H in a harmonic wire, m = 1, odd in z: a lower bound from the local energy, built term by term

An electron moves at distance r from a charge 1 fixed at the origin, and at distance ρ from the z axis. A harmonic trap centred on the origin has frequency 0 along z and 0.5 across. E is the lowest level with angular momentum 1 about the z axis that is odd in z. In atomic units
  H = −∇²/2 + V, with V = ρ²/8 − 1/r.
A large variational calculation gives E ≈ 0.793433 (computed), and the continuum for this symmetry starts at 1. The task is to prove a lower bound without a basis set.

The configurations are 0 ≤ ρ ≤ r. The lowest state is unique and has no nodes beyond those that its symmetry forces, so it is χ times a function of r and ρ, where χ = (x + iy)z. As ∇²χ = 0, ∇²(χf) = χΔf, where Δf = ∇²f + 2∇χ·∇f/χ. Then
  |∇r|² = 1, |∇ρ|² = 1, ∇r·∇ρ = ρ/r, Δr = 6/r, Δρ = 3/ρ.

The local energy of φ = χ exp(−S) is
  W = Hφ/φ = V + ΔS/2 − |∇S|²/2.
For any state ψ of this form, integration by parts gives ⟨ψ|H − W|ψ⟩ = ∫|∇ψ − ψ∇φ/φ|²/2 ≥ 0, so E ≥ inf W (Barta's inequality). Here S must be finite inside the region. It may have cusps, but no kink across a surface, which would add a delta function to W. W is concave in the coefficients of S, so optimizing them is a convex problem with one constraint for each configuration, and only a few constraints are active. Adding a multiple of f to S changes W at the rate Δf/2 − ∇S·∇f. It can raise the best bound by at most its coefficient times the sum of these rates, weighted by the active constraints' Lagrange multipliers. Limits are for ε → 0⁺. Where W diverges, the constraint is that its leading coefficient is not negative, and the rates are those of that coefficient. The rates use the printed coefficients. Multipliers and optimized values are only computed. The multipliers add up to 1, apart from those where W diverges, and negligible ones are left out. “Proved” means that W ≥ the bound, with its denominators cleared, was verified rigorously for all configurations by Bernstein subdivision. Proved bounds are rounded down, and the gaps and their percentages come from the bounds and E as printed.

Start with S = αr, for which
  W = (3α − 1)/r − α²/2 + ρ²/8.
With α = 0.4, E ≥ −0.08 is proved, which leaves a gap of 0.87 to the computed E.
At the optimum, the active constraints are:
  (1) r = 5, ρ = 0 (along the axis): W = −α²/2 + 3α/5 − 1/5, multiplier 0.56
  (2) r = 1/ε, ρ = 0 (far away, along the axis): W → −α²/2, multiplier 0.44
Constraint (1) lies on ρ = 0, where
  W = (3α − 1)/r − α²/2.

Each new term comes from a scan of simple ones, with constants sized from the variational wave function. Every candidate in turn is added, with all the coefficients roughly optimized, and one is picked by how much of the gap it closes, with a penalty for a long Δf. The other candidates shown are sampled afterwards, favouring those that gain, but leaving out any that beat it or nearly tie. Pairs of the candidates shown are tried too, though some may be skipped. A pair is kept only if it looks clearly better than those tried that include the term picked and have no tiny coefficient. The search also tries dropping a term that it added earlier, or changing any constant in it. These tries are reported only when they are adopted.

Round 1. About 70 candidates are tried for a term βf, including these:
  f = ρ⁴/(10 + r)², Δf = 24ρ²/(10 + r)² − 28ρ⁴/(r(10 + r)³) + 6ρ⁴/(10 + r)⁴.
  f = ρ²/(5 + ρ), Δf = 8/(5 + ρ) − 7ρ/(5 + ρ)² + 2ρ²/(5 + ρ)³.
  f = ρ⁴/(1 + r)², Δf = 24ρ²/(1 + r)² − 28ρ⁴/(r(1 + r)³) + 6ρ⁴/(1 + r)⁴.
  f = ln(10 + ρ²), Δf = 8/(10 + ρ²) − 4ρ²/(10 + ρ²)².
  f = rρ²/(1 + r), Δf = 8r/(1 + r) + 10ρ²/(r(1 + r)) − 12ρ²/(1 + r)² + 2rρ²/(1 + r)³.
  f = ρ⁴/r², Δf = 24ρ²/r² − 22ρ⁴/r⁴.
With all the coefficients optimized again:
  f | rates at (1), (2) | weighted sum | best β | bound
  ρ⁴/(10 + r)² | 0, 0 | 0 | no gain (meaning under about 1% of what is left to gain)
  ρ²/(5 + ρ) | 0.8, 0.8 | 0.8 | 1.4 | 0.67
  ρ⁴/(1 + r)² | 0, 0 | 0 | no gain
  ln(10 + ρ²) | 0.4, 0.4 | 0.4 | 2.2 | 0.66
  rρ²/(1 + r) | 3.3, 4 | 3.6 | 0.23 | 0.74
  ρ⁴/r² | 0, 0 | 0 | no gain
Keep rρ²/(1 + r), so that S = αr + βrρ²/(1 + r).
With β = 0.23 and α = 0.52, E ≥ 0.74 is proved, which leaves a gap of 0.053.
At the optimum, the active constraints are:
  (1) r = 3.3, ρ = 0 (along the axis): W = −α²/2 + 10α/11 + 132β/43 − 10/33, multiplier 0.78
  (2) r = 4, ρ = 4 (perpendicular to the axis): multiplier 0.22
Constraint (2) lies on r = ρ, where
  W = (3α − 1)/ρ + ρ²/8 + 9βρ/(1 + ρ) − 6βρ²/(1 + ρ)² + βρ³/(1 + ρ)³ − (α + 3βρ²/(1 + ρ) − βρ³/(1 + ρ)²)²/2.

Round 2. About 70 candidates are tried for a term γf, including these:
  f = r/(1 + ρ²), Δf = 6/(r(1 + ρ²)) − 8r/(1 + ρ²)² − 4ρ²/(r(1 + ρ²)²) + 8rρ²/(1 + ρ²)³. It makes ε²W → −25γ²/228488 at r = 1/ε + 5, ρ = 5, so γ = 0.
  f = ρ⁶/r⁵, Δf = 48ρ⁴/r⁵ − 60ρ⁶/r⁷.
  f = rρ²/(3 + r), Δf = 8r/(3 + r) + 10ρ²/(r(3 + r)) − 12ρ²/(3 + r)² + 2rρ²/(3 + r)³.
  f = ρ²/(1 + r)², Δf = 8/(1 + r)² − 20ρ²/(r(1 + r)³) + 6ρ²/(1 + r)⁴.
  f = ρ⁴/(5 + r²), Δf = 24ρ²/(5 + r²) − 30ρ⁴/(5 + r²)² + 8r²ρ⁴/(5 + r²)³.
  f = r/(3 + ρ²), Δf = 6/(r(3 + ρ²)) − 8r/(3 + ρ²)² − 4ρ²/(r(3 + ρ²)²) + 8rρ²/(3 + ρ²)³. It makes ε²W → −25γ²/307328 at r = 1/ε + 5, ρ = 5, so γ = 0.
  f = ρ³/r, Δf = 15ρ/r − 10ρ³/r³.
With all the coefficients optimized again:
  f | rates at (1), (2) | weighted sum | best γ | bound
  ρ⁶/r⁵ | 0, −3.6 | −0.79 | −0.052 | 0.769
  rρ²/(3 + r) | 2.1, −8.5 | −0.23 | −0.072 | 0.749
  ρ²/(1 + r)² | 0.22, −0.22 | 0.12 | 0.17 | 0.756
  ρ⁴/(5 + r²) | 0, −14 | −3.1 | −0.014 | 0.777
  ρ³/r | 0, −15 | −3.3 | −0.017 | 0.769
Keep ρ⁴/(5 + r²), so that S = αr + βrρ²/(1 + r) + γρ⁴/(5 + r²).
With γ = −0.014, β = 0.247 and α = 0.495, E ≥ 0.7767 is proved, which leaves a gap of 0.017.
At the optimum, the active constraints are:
  (1) r = 3.47, ρ = 2.07 (at 37° to the axis): multiplier 0.79
  (2) r = 2.4, ρ = 0 (along the axis): W = −α²/2 + 5α/4 + 48β/17 − 5/12, multiplier 0.19
  (3) r = 4, ρ = 4 (perpendicular to the axis): multiplier 0.02

Round 3. About 70 candidates are tried for a term δf, including these:
  f = r²ρ²/(5 + r²), Δf = 8r²/(5 + r²) + 22ρ²/(5 + r²) − 30r²ρ²/(5 + r²)² + 8r⁴ρ²/(5 + r²)³.
  f = ρ³/r², Δf = 15ρ/r² − 18ρ³/r⁴.
  f = ρ⁴/(1 + r)⁴, Δf = 24ρ²/(1 + r)⁴ − 56ρ⁴/(r(1 + r)⁵) + 20ρ⁴/(1 + r)⁶.
  f = ρ⁴/(10 + r)⁴, Δf = 24ρ²/(10 + r)⁴ − 56ρ⁴/(r(10 + r)⁵) + 20ρ⁴/(10 + r)⁶.
  f = r²/(20 + r²), Δf = 14/(20 + r²) − 22r²/(20 + r²)² + 8r⁴/(20 + r²)³.
One more from the sample is left out, because its weighted sum of rates is unreliable.
With all the coefficients optimized again:
  f | rates at (1), (2), (3) | weighted sum | best δ | bound
  r²ρ²/(5 + r²) | −0.292, 2.14, −11.6 | −0.056 | −0.013 | 0.7774
  ρ³/r² | −0.0016, 0, −2.5 | −0.051 | no gain
  ρ⁴/(1 + r)⁴ | 0.013, 0, −0.28 | 0.0047 | no gain
  ρ⁴/(10 + r)⁴ | 0.000246, 0, −0.00812 | 0.000032 | no gain
  r²/(20 + r²) | −0.0295, 0.112, −0.182 | −0.0057 | −0.73 | 0.7802
Keep r²/(20 + r²), so that S = αr + βrρ²/(1 + r) + γρ⁴/(5 + r²) + δr²/(20 + r²).
With δ = −0.7, γ = −0.016, β = 0.245 and α = 0.611, E ≥ 0.78 is proved, which leaves a gap of 0.013.
At the optimum, the active constraints are:
  (1) r = 3.78, ρ = 2.19 (at 35° to the axis): multiplier 0.327
  (2) r = 2.4, ρ = 0 (along the axis): multiplier 0.32
  (3) r = 4.05, ρ = 2.35 (at 35° to the axis): multiplier 0.24
  (4) r = 5.28, ρ = 2.67 (at 30° to the axis): multiplier 0.11
  (5) r = 30, ρ = 0 (along the axis): multiplier 0.003

Round 4. About 70 candidates are tried for a term ηf, including these:
  f = r², Δf = 14. It makes ε²W → −2η² at r = 1/ε, ρ = 0, so η = 0.
  f = ρ²/(1 + r), Δf = 8/(1 + r) − 10ρ²/(r(1 + r)²) + 2ρ²/(1 + r)³.
  f = ρ²/(r(10 + r)), Δf = 8/(r(10 + r)) − 8ρ²/(r³(10 + r)) − 8ρ²/(r²(10 + r)²) + 2ρ²/(r(10 + r)³).
  f = ρ²/(r(1 + r)), Δf = 8/(r(1 + r)) − 8ρ²/(r³(1 + r)) − 8ρ²/(r²(1 + r)²) + 2ρ²/(r(1 + r)³).
With all the coefficients optimized again:
  f | rates at (1), (2), (3), (4), (5) | weighted sum | best η | bound
  ρ²/(1 + r) | −0.23, 1.2, −0.33, −0.46, 0.13 | 0.18 | 0.018 | 0.7819
  ρ²/(r(10 + r)) | −0.020, 0.13, −0.027, −0.032, 0.0033 | 0.025 | 0.12 | 0.7823
  ρ²/(r(1 + r)) | −0.047, 0.49, −0.062, −0.065, 0.0043 | 0.12 | 0.036 | 0.7825
Keep ρ²/(r(1 + r)), so that S = αr + βrρ²/(1 + r) + γρ⁴/(5 + r²) + δr²/(20 + r²) + ηρ²/(r(1 + r)).
With η = 0.03, δ = −0.8, γ = −0.014, β = 0.244 and α = 0.616, E ≥ 0.7821 is proved, which leaves a gap of 0.011.

In all, S = 0.616r + 0.244rρ²/(1 + r) − 0.014ρ⁴/(5 + r²) − 0.8r²/(20 + r²) + 0.03ρ²/(r(1 + r))
gives E ≥ 0.7821. The gap is 1.3% of the first one, and 5.5% of the binding energy. Optimized, all the terms give 0.7825, and leaving out one that was added earlier would give:
  without rρ²/(1 + r): −0.06
  without ρ⁴/(5 + r²): 0.762
  without r²/(20 + r²): 0.7780